Rydberg blockade on a 36-site patch of the square lattice, at detuning Δ = 2

36 atoms sit on a square grid of spacing 1 (dots are empty):
  1  2  .  3  4  .  .
  5  6  7  8  9 10  .
  . 11 12 13 14 15  .
 16 17 18 19 20 21  .
 22 23 24 25 26 27 28
  . 29 30 31 32 33 34
  .  .  .  . 35 36  .
A radius of 1.6 blockades 107 pairs. No such pair may be doubly excited. In units of half the Rabi frequency, H = −Σ σˣᵢ − Δk on the allowed configurations, where k counts excited atoms and Δ = 2. Bound the lowest energy E₀.

Bounds, including those on Hψ/ψ, ⟨k⟩ and the cliques' levels, are rounded outwards (lower ones down, upper ones up). Widths come from the printed bounds.

Keeping the blockade only inside the cliques {1,2,5,6}, {3,4,8,9}, {7,11}, {10,14,15}, {12,13,18,19}, {16,17,22,23}, {20,21,26,27}, {24,25,30,31}, {28,34}, {29}, {32,33,35,36} enlarges the space, which can only lower the energy. Each clique is then a superatom whose drive grows as √size, with lowest level −(2 + √(4 + 4×4))/2 > −3.237, −(2 + √(4 + 4×3))/2 = −3, −(2 + √(4 + 4×2))/2 > −2.733 and −(2 + √(4 + 4×1))/2 > −2.415, so E₀ ≥ −7×3.237 − 3 − 2×2.733 − 2.415 = −33.54.

Off-diagonal elements are ≤ 0, so E₀ ≥ min Hψ/ψ for any ψ > 0 (Barta). The N(k) configurations with k excitations leave at most F(k) atoms free to be excited. Take ψ = 0.88ᵏ. Then Hψ/ψ (last column) is lowest for an excited set that leaves the most free:
k | N | such a set | its free atoms | F | −k/0.88 − 2k − 0.88F ≥
0 | 1 | {} | {1…36} | 36 | −31.68
1 | 36 | {1} | {3,4,7…36} | 32 | −31.3
2 | 523 | {3,10} | {1,2,5,6,11,12,13,16…36} | 28 | −30.92
3 | 3990 | {1,3,10} | {11,12,13,16…36} | 24 | −30.53
4 | 17,432 | {3,10,16,29} | {1,2,5,6,12,13,18,19,20,21,25,26,27,28,31…36} | 20 | −30.15
5 | 44,695 | {3,10,21,34,35} | {1,2,5,6,11,12,13,16,17,18,19,22,23,24,25,29,30} | 17 | −30.65
6 | 66,454 | {1,3,10,11,13,22} | {21,24…28,30…36} | 13 | −30.26
7 | 54,690 | {3,10,13,21,25,34,35} | {1,2,5,6,11,16,17,22,23,29} | 10 | −30.76
8 | 22,608 | {3,10,13,21,25,29,34,35} | {1,2,5,6,11,16,17} | 7 | −31.26
9 | 3820 | {3,10,13,16,21,25,29,34,35} | {1,2,5,6} | 4 | −31.75
10 | 138 | {1,3,10,11,13,21,22,24,32,34} | {} | 0 | −31.37
So this ψ gives E₀ ≥ −31.75. From above, ψ = 1.1ᵏ weights the rows by N×1.21ᵏ ≈ 1, 43.6, 766, 7069, 37,367, 115,927, 208,561, 207,685, 103,883, 21,239, 928. The unrounded weights give ⟨k⟩ ≥ 6.380, so E₀ ≤ −(2 + 2/1.1)⟨k⟩ ≤ −24.36.

Now let ψ be any function of k. Barta gives E₀ ≥ −31 if every ratio r(k) = ψ(k+1)/ψ(k) has F(k)r(k) ≤ 31 − 2k − k/r(k−1). Rounding each down:
  r(0) = 31/36 → 0.861
  r(1) = (31 − 2 − 1/0.861)/32 → 0.869
  r(2) = (31 − 4 − 2/0.869)/28 → 0.882
  r(3) = (31 − 6 − 3/0.882)/24 → 0.899
  r(4) = (31 − 8 − 4/0.899)/20 → 0.927
  r(5) = (31 − 10 − 5/0.927)/17 → 0.918
  r(6) = (31 − 12 − 6/0.918)/13 → 0.958
  r(7) = (31 − 14 − 7/0.958)/10 → 0.969
  r(8) = (31 − 16 − 8/0.969)/7 → 0.963
  r(9) = (31 − 18 − 9/0.963)/4 → 0.913
and finally 31 − 20 − 10/0.913 ≈ 0.047 ≥ 0. This is a tridiagonal eigenproblem with squared off-diagonals (k+1)F(k) = 36, 64, 84, 96, 100, 102, 91, 80, 63, 40. Rayleigh's upper bound replaces F(k) by its mean (k+1)N(k+1)/N(k), giving 36, 2²×523/36 ≈ 58.1, 3²×3990/523 ≈ 68.7, 4²×17432/3990 ≈ 69.9, 5²×44695/17432 ≈ 64.1, 6²×66454/44695 ≈ 53.5, 7²×54690/66454 ≈ 40.3, 8²×22608/54690 ≈ 26.5, 9²×3820/22608 ≈ 13.7, 10²×138/3820 ≈ 3.61.

Barta's and Rayleigh's bounds, each optimized separately, with parameters counted after symmetry and widths relative to the 6.0246 that driving provably gains below −20:
  ψ(k), from the two tridiagonal eigenvalues (10 parameters): [−30.9932, −24.4933], 108%
  a factor per excited atom (21 parameters, 2 s): [−30.9300, −25.5848], 89%
  × a function of k (30 parameters, 4 s): [−29.3376, −25.6070], 62%
  × a factor per free atom (50 parameters, 7 s): [−27.2547, −25.8982], 23%
  eigenvector (all 214,387 configurations, 2 s): [−26.0247, −26.0246]

Elsewhere ψ(k) gives [−7.46, −6.84] at Δ = −4, [−18.37, −14.85] at Δ = 0 and [−201.96, −200.18] at Δ = 20. For large Δ the ends approach −10Δ − 40/Δ and −10Δ − 3.61/Δ.